Extinction rate of a population with double branching and pair annihilation

Each site of an infinite chain is empty (0) or holds a particle (1). Strings of adjacent sites change as follows:
1 → 0 at rate 1
010 → 111 at rate 1.5
11 → 00 at rate 1
Bound the gap α above the empty state: the supremum of the rates at which the mean particle number decays exponentially from every finite start.

Bounds are rounded outwards (lower ones down, upper ones up). The percentage width comes from the printed bounds.

Let [w] count the occurrences of a pattern w, with * for any site, and let a prime denote the expected rate of change. Empty sites can be eliminated, as in [10] = [1] − [11]. Then
[1]′ = 2[1] − 8[11] + 3[111]
[11]′ = 3[1] − 9[11] + 3[1*1] − 2[111] − 1.5[1*11] − 1.5[11*1] + 3[1111]
[111]′ = 1.5[1] − 3[11] + 3[1*1] − 6.5[111] − 2[1111] − 3[11*11] + 3[11111]

Lower bounds. These equations need not close. It is enough to find a combination F, at least a multiple of the particle number, with F′ ≤ −γF in every finite configuration; then α ≥ γ.
- F = [1] has F′ = 2[1] − 8[11] + 3[111]. On the configurations 1, 11, 101, 111, 1001, 1011, 1101, 1111, −F′/F is −2.00, 2.00, −2.00, 2.33, −2.00, 0.67, 0.67, 2.50. In general −F′ + 2F = 5[11] + 3[011] ≥ 0, which does not show decay.
- F = 100[1] − 61[11] = 39[1] + 61[01] has F′ = 17[1] − 251[11] − 183[1*1] + 422[111] + 91.5[1*11] + 91.5[11*1] − 183[1111]. On the configurations 1, 11, 101, 111, 1001, 1011, 1101, 1111, −F′/F is −0.17, 1.56, 0.75, 1.19, −0.17, 1.22, 1.22, 0.95. In general −F′ + 0.17F = 1.63[11] + 147.5[011] + 91.5[101] + 91.5[0011] + 91.5[0101] ≥ 0, which does not show decay.
- F = 30[1] − 34[11] + 17[111] = 13[1] + 17[010] has F′ = −16.5[1] + 15[11] − 51[1*1] + 47.5[111] + 51[1*11] + 51[11*1] − 136[1111] − 51[11*11] + 51[11111]. On the configurations 1, 11, 101, 111, 1001, 1011, 1101, 1111, −F′/F is 0.55, 0.69, 1.40, 0.59, 0.55, 0.62, 0.62, 1.19. In general −F′ − 0.55F = 0.775[11] + 2.925[0110] + 31.075[1111] + 51[01010] ≥ 0, so α ≥ 0.55.

Upper bounds. Ending the process once its particles span more than 3 sites only speeds the decay. The shapes 1, 11, 101, 111 then have the generator G = [[−2.5,0,0,1.5], [2,−3,0,0], [2,0,−5,0], [2,2,1,−5]]. The vector f = (17, 16, 8, 18) has −Gf = (15.5, 14, 6, 16) ≤ 0.912f, so α ≤ 0.912. Widths 2, 4, 6, 9, 12 with f optimized give 2.50, 0.755, 0.704, 0.6911, 0.68994 (the last in 4 s).

An F with F′ ≥ −γF likewise gives α ≤ γ. Linear programs over the patterns up to each length, verified in integers, give:
length | α ≥ | α ≤ | seconds
1 | fails (≈ −2.0) | 3.00 | 0.2
2 | fails (≈ −0.16) | 1.58 | 0.2
3 | 0.565 | 1.21 | 0.2
4 | 0.634 | 0.917 | 0.2
5 | 0.6838 | 0.781 | 0.3
6 | 0.6882 | 0.727 | 0.7
8 | 0.68975 | 0.6960 | 14

So 0.68975 ≤ α ≤ 0.68994, a width of 0.028% of the upper bound. Of the lengths tried, 3 is the first to prove exponential extinction.